Proving the ground-state spin of a seven-site cluster with 14 bonds as a site energy varies

The seven sites have one orbital each, and the 14 bonds are 1–2–…–7, 1–6, 1–7, 2–5, 3–6, 3–7, 4–6, 4–7 and 5–7. The Hamiltonian is H = −t Σ hᵢⱼ + U Σ nᵢ↑nᵢ↓ + V Σ (nᵢ − 1)(nⱼ − 1), where hᵢⱼ = Σσ (c†ᵢσ cⱼσ + h.c.) hops along a bond. Here t = 1, U = 4 and V = 1 on the bonds, so energies are in units of t.

Let H(λ) be this Hamiltonian with the energy of site 1 lowered by λ. E(S) is the finite model's lowest energy with five electrons and total spin S. Which spin is lowest at each point of 0 ≤ λ ≤ 1.5?

Lower bounds are rounded down, intervals where the spin is proved are rounded inwards, and those that contain a crossing outwards. Percentages come from the printed intervals.

Values on a grid prove nothing in between, but each E is a minimum of functions linear in λ, and so is concave. It therefore lies above the chord through any two lower bounds, between their points, and below the straight line ⟨H(λ)⟩ of any one trial state, whose slope is that state's occupation of the shifted sites, with a minus sign. The lower bounds below come from verified Cholesky factorizations (the numbers of multiplets are 490 for S = 1/2 and 224 for S = 3/2; 0.5 s in all), and the lines from the lowest state at each point, rounded upwards.

λ | E(1/2) ≥ | line above E(1/2) | E(3/2) ≥ | line above E(3/2) | other spins ≥
0 | −7.1876 | −7.1875 − 0.8809λ | −7.2836 | −7.2835 − 0.784λ | −3.5612
0.6 | −7.7524 | −7.1486 − 1.0062λ | −7.7773 | −7.2624 − 0.8579λ | −3.9648
0.75 | −7.9061 | −7.1236 − 1.0432λ | −7.9071 | −7.252 − 0.8733λ | −4.0748
1.5 | −8.7686 | −6.8742 − 1.2628λ | −8.5874 | −7.1805 − 0.9378λ | −4.6666

The lines above E(3/2) from λ = 0 and 0.6 meet at λ ≈ 0.2855, at a height of −7.5073. The nearest rival chord, under E(1/2), is at −7.4564 there and clears both ends too, so S = 3/2 on that whole interval. The points were chosen one at a time, each near the middle of a long stretch that was still open. Using every interval's chords and the lines from its two ends, they decide this much:

point added | proved | share of the range left open
0 and 1.5 | S = 3/2 on (0, 0.35); S = 1/2 on (1.05, 1.5) | 47%
0.6 | S = 3/2 on (0, 0.69); S = 1/2 on (0.84, 1.5) | 10%
0.75 | S = 3/2 on (0, 0.7531); S = 1/2 on (0.7581, 1.5) | 0.33%

The quartet and the doublet cross somewhere in 0.7531 ≤ λ ≤ 0.7581. At λ = 0.75 their lines' slopes are −0.8733 and −1.0432, so raising λ favours the doublet.